Two qubits with YY coupling, and one mode with tilted coupling

With Pauli matrices X, Y, Z and an untruncated oscillator a, in units of a's quantum,
H = Z₁ + Z₂ + 0.25Y₁Y₂ + a†a + (0.8X₁ + 0.4Z₁)(a + a†).
Bound the ground energy E from below, by sums of squares and by constraints on the ground state's moments.

Bounds are rounded outwards (lower ones down, upper ones up). Gaps and percentages come from the printed numbers, unless stated otherwise.

H is real. A Ritz state with up to 10 quanta gives E ≤ −2.50039018, which is S ≈ 0.485 below the uncoupled level at −2.0156. Dropping the square A†A with A = 0.8X₁ + 0.4Z₁ + a leaves −0.8 + Z₁ + Z₂ + 0.25Y₁Y₂, so E ≥ −2.8156, a gap of 0.65 S.

Any other squares A†A may be dropped too, if what remains acts on the qubits alone. Letting A combine a, a† and qubit operators of the same symmetry gives −2.5344, closing 89% of that gap. Further terms in A, the best pair first, with the runners-up in brackets:
X₁a and X₁a†: −2.5035, 99% closed (in their place, the pair with X₁Z₂a would reach about −2.5035 and that with Z₁Z₂a −2.5220).
iY₁a and iY₁a†: −2.5018, 99.6% closed (in their place, the pair with Z₁a would reach about −2.5018 and that with iY₁Z₂a −2.5019).

Pruned and rounded, such a certificate is H = R + Σ Qᵢⱼvᵢ†vⱼ, with Q positive semidefinite and given by its lower triangle:
v = (1, X₁, iY₁, Z₁, iZ₁Y₂, a, a†, X₁a, X₁a†),
Q = [0.225; 0.152, 0.731; −0.19, −0.377, 0.265; 0.123, 0.318, −0.205, 0.171; 0.027, 0.068, −0.041, 0.03, 0.009; −0.002, 0.405, −0.189, 0.203, 0.021, 0.454; 0.075, 0.185, −0.112, 0.083, 0.021, 0.054, 0.061; 0.147, −0.243, −0.015, −0.002, −0.019, −0.053, −0.053, 0.436; 0.063, 0.17, −0.099, 0.075, 0.019, 0.053, 0.053, −0.054, 0.049].
Expanding reproduces H's terms with oscillators, here up to adjoints:
X₁a: 0.147 + 0.063 + 0.405 + 0.185 = 0.8
Z₁a: 0.015 + 0.099 + 0.203 + 0.083 = 0.4
a†a: 0.454 + 0.061 + 0.436 + 0.049 = 1
a: −0.002 + 0.075 − 0.243 + 0.17 = 0
iY₁a: 0.189 − 0.112 − 0.002 − 0.075 = 0
Y₁Y₂a: −0.019 + 0.019 = 0
iZ₁Y₂a: −0.021 + 0.021 = 0
a²: 0.054 − 0.054 = 0
X₁a²: 0.053 − 0.053 = 0
X₁a†a: −2·0.053 + 2·0.053 = 0
What remains is R = −1.511 + Z₂ + 0.114Y₁Y₂, whose lowest eigenvalue gives E ≥ −2.518. This short version closes 94% of the first gap.

Allowing every A that is linear in the oscillator is the same as minimizing ⟨H⟩ over moments of degree 2 with all ⟨A†A⟩ ≥ 0, and gives −2.5018. An eigenstate also has ⟨[H, O]⟩ = 0, which that optimum violates. Of the most violated cases, these four gain most, with shares from unrounded bounds:
[H, Z₁Z₂a] = −0.4Z₂ − 0.8iY₁Z₂ − Z₁Z₂a − 1.6i(Y₁Z₂a² + Y₁Z₂a†a) has the mean −0.029. Imposed alone, it closes 18% of what is left.
[H, Z₁a] = −0.4 − 0.8iY₁ − Z₁a + 0.5iX₁Y₂a − 1.6i(Y₁a² + Y₁a†a) has the mean 0.029. Imposed alone, it closes 17% of what is left.
[H, iY₁a] = 0.4X₁ − 0.8Z₁ + 2X₁a − iY₁a + 0.8(X₁a² + X₁a†a) − 1.6(Z₁a² + Z₁a†a) has the mean 0.030. Imposed alone, it closes 3.4% of what is left.
[H, iY₁Z₂a] = 0.4X₁Z₂ − 0.8Z₁Z₂ − 0.5X₂a + 2X₁Z₂a − iY₁Z₂a + 0.8(X₁Z₂a² + X₁Z₂a†a) − 1.6(Z₁Z₂a² + Z₁Z₂a†a) has the mean −0.030. Imposed alone, it closes 3.3% of what is left.
A ground state has ⟨O†[H, O]⟩ ≥ 0 as well, since O cannot lower its energy. One case limits the fourth moment:
O = a²: ⟨1.6X₁a†²a + 0.8Z₁a†²a + 2a†²a²⟩ ≤ 0.

In the table O runs over the products whose commutator fits the degree, and ⟨Oᵢ†[H, Oⱼ]⟩ is a positive matrix. A row keeps the bound from a subset of its constraints if that came out higher.
constraints | moments | lower bound | gap/S | time
degree 2: squares | 51 | −2.5018 | 0.0029 | 20 ms
and [H, O] | 51 | −2.50076 | 7.6e-4 | 20 ms
and O†[H, O] | 51 | −2.50039045 | 5.6e-7 | 80 ms
degree 4: squares alone | 125 | −2.5018 | 0.0029 | 70 ms
and O†[H, O] for O = a² | 125 | −2.50055 | 3.3e-4 | 50 ms
and [H, O] | 125 | −2.500432 | 8.6e-5 | 70 ms
and O†[H, O] | 125 | −2.50039045* | 5.6e-7 | 0.3 s
*Proved, but the solver was too inaccurate to tell whether these constraints give more.
Squares of degree 4 alone gain nothing, as their quartic terms cannot cancel. The solver's residuals are bounded with the ground state's ‖aᵏψ‖ ≤ 1.2ᵏ, which follows from taking those powers for O. Maximizing ⟨H⟩ under the last row's constraints gives E ≤ −2.5003889 with no trial state.

With ⟨H⟩ held below the Ritz bound, the sixth row encloses these moments of the equal mixture of ground states:
moment | first row's optimum (uncertified) | proved
⟨Z₁⟩ | −0.818 | [−0.8202, −0.8199]
⟨Z₂⟩ | −0.996 | [−0.9960, −0.9958]
⟨Y₁Y₂⟩ | −0.087 | [−0.0875, −0.0874]
⟨X₁a⟩ | −0.488 | [−0.4850, −0.4847]
⟨Z₁a⟩ | −0.537 | [−0.5410, −0.5406]
⟨a²⟩ | 0.606 | [0.6041, 0.6043]
⟨a†a⟩ | 0.545 | [0.5456, 0.5461]